Forces and potentials from energy bounds for ¹Σg⁺, ³Σu⁺ and ¹Σu⁺ in He₂H³⁺ (line, R = 0.8 bohr)

Two electrons move in the continuum around fixed nuclei: He(1), H and He(2) lie on a line in that order, with spacing R, where R = 0.8. In atomic units Ĥ = h₁ + h₂ + 1/r₁₂, with h = −∇²/2 − 2/r_He(1) − 1/r_H − 2/r_He(2). Energies omit the nuclear repulsion, 2·2/0.8 + 4/1.6 = 7.5. The point group is D∞h, of whose rotations about the z axis only multiples of 45° are used to sort the states. In each of the sectors ¹Σg⁺ (totally symmetric), ³Σu⁺ (transforming like z) and ¹Σu⁺, the levels are E₀ ≤ E₁ ≤ …, with each multiplet counted once. What does an enclosure of E₀ prove about the exact state?

Bounds are rounded outwards (lower ones and ρ down, upper ones up), and the factor 2λ + 2c − s is rounded up. Relative widths come from the printed numbers.

Certified lower bounds on the levels of h include −5.024 (1σg), −3.873 (1σu), −1.969 (2σg), −1.467 (2σu) and −0.819 (3σu). Their sums bound the levels of Ĥ, as the repulsion is positive. Bazley's projection, 1/r₁₂ ≥ (Q r₁₂ Q)⁻¹ with Q spanned by the pairs of 36 orbitals, restores part of it:

sector | some low configurations without repulsion | Bazley's E₀ ≥ | Bazley's E₁ ≥
¹Σg⁺ | (1σg)² −10.048, (1σu)² −7.746, 1σg 2σg −6.993 | −9.005 | −6.840
³Σu⁺ | 1σg 1σu −8.897, 1σg 2σu −6.491, 1σg 3σu −5.843 | −8.205 | −6.071
¹Σu⁺ | 1σg 1σu −8.897, 1σg 2σu −6.491, 1σg 3σu −5.843 | −7.707 | −6.045

A normalized ψ of K correlated Gaussians has λ = ⟨Ĥ⟩ and r = (Ĥ − λ)ψ. Even with half its kinetic energy, h is certified to stay above −7.1. So with T the electrons' kinetic energy and any s > 0, Ĥ + c ≥ (T + s)/2 for c = 14.2 + s/2. Given ρ ≤ E₁ and μ ≥ ⟨r|(Ĥ + c)⁻¹|r⟩, the weighted Temple inequality bounds λ − E₀ by ε = μ(ρ + c)/(ρ − λ). Where Bazley's bound on E₀ is closer, ε is the distance to that. The part χ of ψ orthogonal to the exact state lies above ρ and has ⟨χ|Ĥ − E₀|χ⟩ ≤ ε, so ‖χ‖² ≤ b = ε/(ρ − λ) and ⟨χ|T|χ⟩ ≤ τ = 2ε + (2λ + 2c − s)b. By hydrogen's inequality ⟨χ|1/r|χ⟩ ≤ ‖χ‖‖∇χ‖, its 1/r₁₂ is at most √(bτ), and its Σ1/r over both electrons twice that. For an operator A ≥ 0, √⟨A⟩ obeys the triangle inequality, so the exact mean lies between the two values (√⟨ψ|A|ψ⟩ ± √⟨χ|A|χ⟩)², once the larger is divided by 1 − b. Each step is rounded outwards, with μ covering the rounding of λ, and each ± has one more unit in its last digit for the rounding of the root before it.

¹Σg⁺ has ρ = −6.84, s = 2 and c = 15.2. Some smaller bases give:

K | λ | μ | ε | b | τ | √(T in ψ) ± √τ | exact T
32 | −8.95971 | 0.000962 | 0.00380 | 0.00180 | 0.0265 | 2.020 ± 0.164 | [3.4, 4.8]
64 | −8.960023 | 7.72×10⁻⁵ | 0.000305 | 0.000144 | 0.00212 | 2.0198 ± 0.0462 | [3.89, 4.27]
128 | −8.9600478 | 5.39×10⁻⁶ | 0.0000213 | 1.01×10⁻⁵ | 0.000149 | 2.0198 ± 0.0124 | [4.02, 4.13]

At K = 256 (81 s), λ = −8.96004932 and μ = 7.54×10⁻⁷. Rounding up, ε = 0.00000298, b = 0.00000298/2.12004932 = 1.41×10⁻⁶, τ = 2·0.00000298 + 10.48·1.41×10⁻⁶ = 2.08×10⁻⁵ and √(bτ) = 5.42×10⁻⁶.

A | mean in ψ | its root ± √(bound in χ) | exact mean | relative width
T | 4.079732 | 2.01983 ± 0.00458 | [4.061, 4.099] | 0.93%
1/r₁₂ | 0.989812 | 0.99489 ± 0.00234 | [0.9851, 0.9945] | 0.95%
Σ1/r_He(1) | 2.726184 | 1.65112 ± 0.00331 | [2.715, 2.738] | 0.84%
Σ1/r_H | 3.124858 | 1.76773 ± 0.00331 | [3.113, 3.137] | 0.77%

³Σu⁺ has ρ = −6.071, s = 5 and c = 16.7. Some smaller bases give:

K | λ | μ | ε | b | τ | √(T in ψ) ± √τ | exact T
32 | −8.19522 | 0.000481 | 0.00241 | 0.00114 | 0.0186 | 2.292 ± 0.138 | [4.6, 6.0]
64 | −8.195408 | 3.83×10⁻⁵ | 0.000192 | 9.04×10⁻⁵ | 0.00147 | 2.2924 ± 0.0385 | [5.08, 5.44]
128 | −8.1954222 | 2.91×10⁻⁶ | 0.0000146 | 6.88×10⁻⁶ | 0.000112 | 2.2924 ± 0.0107 | [5.206, 5.305]

At K = 256 (79 s), λ = −8.19542305 and μ = 6.46×10⁻⁷. Rounding up, ε = 0.00000324, b = 0.00000324/2.12442305 = 1.53×10⁻⁶, τ = 2·0.00000324 + 12.01·1.53×10⁻⁶ = 2.49×10⁻⁵ and √(bτ) = 6.18×10⁻⁶.

A | mean in ψ | its root ± √(bound in χ) | exact mean | relative width
T | 5.255259 | 2.29244 ± 0.00500 | [5.232, 5.279] | 0.89%
1/r₁₂ | 0.681808 | 0.82572 ± 0.00250 | [0.6776, 0.6860] | 1.2%
Σ1/r_He(1) | 2.866629 | 1.69311 ± 0.00353 | [2.854, 2.879] | 0.87%
Σ1/r_H | 2.665973 | 1.63278 ± 0.00353 | [2.654, 2.678] | 0.90%

¹Σu⁺ has ρ = −6.045, s = 5 and c = 16.7. Some smaller bases give:

K | λ | μ | ε | b | τ | √(T in ψ) ± √τ | exact T
32 | −7.61600 | 0.00117 | 0.00794 | 0.00506 | 0.0826 | 2.149 ± 0.289 | [3.4, 6.0]
64 | −7.616440 | 9.60×10⁻⁵ | 0.000651 | 0.000415 | 0.00677 | 2.1496 ± 0.0824 | [4.27, 4.99]
128 | −7.6164749 | 7.19×10⁻⁶ | 0.0000488 | 3.11×10⁻⁵ | 0.000508 | 2.1496 ± 0.0227 | [4.52, 4.72]

At K = 256 (76 s), λ = −7.61647727 and μ = 1.12×10⁻⁶. Rounding up, ε = 0.00000760, b = 0.00000760/1.57147727 = 4.84×10⁻⁶, τ = 2·0.00000760 + 13.17·4.84×10⁻⁶ = 7.90×10⁻⁵ and √(bτ) = 1.96×10⁻⁵.

A | mean in ψ | its root ± √(bound in χ) | exact mean | relative width
T | 4.620771 | 2.14960 ± 0.00890 | [4.582, 4.660] | 1.7%
1/r₁₂ | 1.163593 | 1.07870 ± 0.00444 | [1.154, 1.174] | 1.7%
Σ1/r_He(1) | 2.673584 | 1.63511 ± 0.00628 | [2.653, 2.695] | 1.6%
Σ1/r_H | 2.706503 | 1.64515 ± 0.00628 | [2.685, 2.728] | 1.6%

The total energy E is E₀ ∈ [λ − ε, λ] plus the centres' own 7.5. The virial theorem gives the force on a uniform stretch, −R dE/dR = E + ⟨T⟩:

state | E | E + ⟨T⟩ | dE/dR | the frame tends to
¹Σg⁺ | [−1.4601, −1.4600] | [2.6009, 2.6390] | [−3.299, −3.251] | expand
³Σu⁺ | [−0.6955, −0.6954] | [4.5365, 4.5836] | [−5.730, −5.670] | expand
¹Σu⁺ | [−0.1165, −0.1164] | [4.4655, 4.5436] | [−5.680, −5.581] | expand

The exact means are ordered as follows.
T: ¹Σg⁺ < ¹Σu⁺ < ³Σu⁺
1/r₁₂: ³Σu⁺ < ¹Σg⁺ < ¹Σu⁺
Σ1/r_He(1): ¹Σu⁺ < ¹Σg⁺ < ³Σu⁺
Σ1/r_H: ³Σu⁺ < ¹Σu⁺ < ¹Σg⁺